Lowest energy at 2 flux quanta per cell in a rectangular lattice with plane group p2mg

A spinless charge in the infinite plane has H = (−i∇ − A)² + V, with

V = −0.3 C₁ + 0.2 C₂
C₁ = sin x sin y
C₂ = sin x sin 2y

The coordinates are the phases bᵢ·r of the cell's reciprocal basis, so ∇² = ∂x² + 1.5∂y², with energies in units of ħ²b₁²/2m. Reciprocal vectors G = (h, j) have integer entries, and |G|² = h² + 1.5j². Lengths are in units of 1/b₁. The field B = curl A is uniform, and B times the cell's area is 2π × 2. Bound the bottom E₀ of the spectrum.

Bounds are rounded outwards (lower ones down, upper ones up) unless marked ≈, and the factors exp(−X/2) and √(1 − exp(−X)) below are rounded up. Percentages come from the printed numbers.

The cell's area is 4π²/√1.5, so B ≈ 0.3898484, and without V the Landau levels are (2n + 1)B. Term by term V ≥ −(0.3×1 + 0.2×1) = −0.5, and subdividing the cell proves V ≥ v = −0.435. Hence E₀ ≥ B + v ≥ −0.0452. By the diamagnetic inequality, E₀ is also at least its value with no field, which plane waves put above −0.0105. To mix the two, let K = (−i∇ − A)² ≥ B and write H = 0.8K + (0.2K + V). The bracket is at least the bottom of −0.2∇² + V, which plane waves put above −0.0531. So E₀ ≥ 0.8B − 0.0531 ≥ 0.2587, better than either.

Let P project on the lowest Landau level. It turns a wave exp(iG·r) into exp(−X/2) times a unitary, with X = |G|²/2B. These are the waves of V and V²:

wave | G² | sum of coefficients' sizes ≤ | X | exp(−X/2) ≤
C₁ | 2.5 | 1 | 3.206 | 0.202
C₂ | 7 | 1 | 8.98 | 0.012
C₃ = cos y | 1.5 | 1 | 1.92 | 0.383
C₄ = cos 2x | 4 | 1 | 5.13 | 0.077
C₅ = cos 2x cos y | 5.5 | 1 | 7.05 | 0.030
C₆ = cos 2y | 6 | 1 | 7.70 | 0.022
C₇ = cos 2x cos 2y | 10 | 1 | 12.8 | 0.002
C₈ = cos 3y | 13.5 | 1 | 17.3 | 0.001
C₉ = cos 2x cos 3y | 17.5 | 1 | 22.4 | 0.001
C₁₀ = cos 4y | 24 | 1 | 30.8 | 0.001
C₁₁ = cos 2x cos 4y | 28 | 1 | 35.9 | 0.001

So ‖PVP‖ ≤ 0.3×0.202 + 0.2×0.012 = 0.063. Each wave leaks out of the level with amplitude √(1 − exp(−X)), so the squared coupling to higher levels is at most (0.3×0.98 + 0.2×1)² ≤ 0.2441. It's also at most ‖PV²P‖, and
V² = 0.0325 − 0.03 C₃ − 0.0325 C₄ + 0.03 C₅ − 0.0225 C₆ + 0.0225 C₇ + 0.03 C₈ − 0.03 C₉ − 0.01 C₁₀ + 0.01 C₁₁
makes that at most 0.0325 + 0.03×0.383 + 0.0325×0.077 + 0.03×0.03 + 0.0225×0.022 + 0.0225×0.002 + 0.03×0.001 + 0.03×0.001 + 0.01×0.001 + 0.01×0.001 ≤ 0.0481. The two blocks of H are at least B − 0.063 ≥ 0.32684 and 3B + v ≥ 0.73454. The 2×2 matrix with that diagonal and squared coupling 0.0481 gives E₀ ≥ 0.2312, which is no improvement. From above, the level's Gaussian state damps each wave by exp(−X). Centred at (1/2, 1/2)π, where C₁ ≈ 1.00 and C₂ ≈ 0, it gives E₀ ≤ 0.3777.

The unitaries for (1, 0) and (0, 1) commute up to exp(±2πi × 1/2), so they reduce to 2×2 clock and shift matrices, times phases exp(iθ₁) and exp(iθ₂). Now let P keep N levels. At each θ, Ritz's method gives an upper bound. Any E < (2N + 1)B + v is a lower one if no eigenvalue falls below it on subtracting [PV²P − (PVP)²]/[(2N + 1)B + v − E] (Schur). The best state's energy is stationary in θ, so a grid of half-spacing δ misses it by at most ½Σ|V(G)|(|h| + |j|)²δ² ≈ 1.50δ², an allowance that the lower bounds include.

N | (2N + 1)B + v | E₀ ≥ | E₀ ≤ | width/(B − E₀) | allowance for θ | time
1 | 0.73 | 0.2670 | 0.3295 | 93% | 0.0013 | 0.7 s
2 | 1.51 | 0.3070 | 0.3295 | 33% | 0.00014 | 0.7 s
4 | 3.07 | 0.3194 | 0.3290 | 14% | 0.00014 | 1.0 s
8 | 6.19 | 0.3220 | 0.3232 | 1.8% | 1.6×10⁻⁵ | 1.5 s
32 | 24.91 | 0.322402 | 0.322419 | 0.025% | 1.6×10⁻⁵ | 5.1 s

So 0.322402 ≤ E₀ ≤ 0.322419, and the lattice lowers the energy by between 0.067429 and 0.067447. The lowest level's upper bound alone finds 89% of the proved 0.067429. At other fields:

flux quanta | B | E₀ | B − E₀
0 | 0 | [−0.0105, −0.0104] | [0.0104, 0.0105]
1 | 0.19492 | [0.1659, 0.1714] | [0.0235, 0.0291]
2 | 0.3898484 | [0.322402, 0.322419] | [0.067429, 0.067447]
4 | 0.779697 | [0.6752, 0.6756] | [0.1040, 0.1045]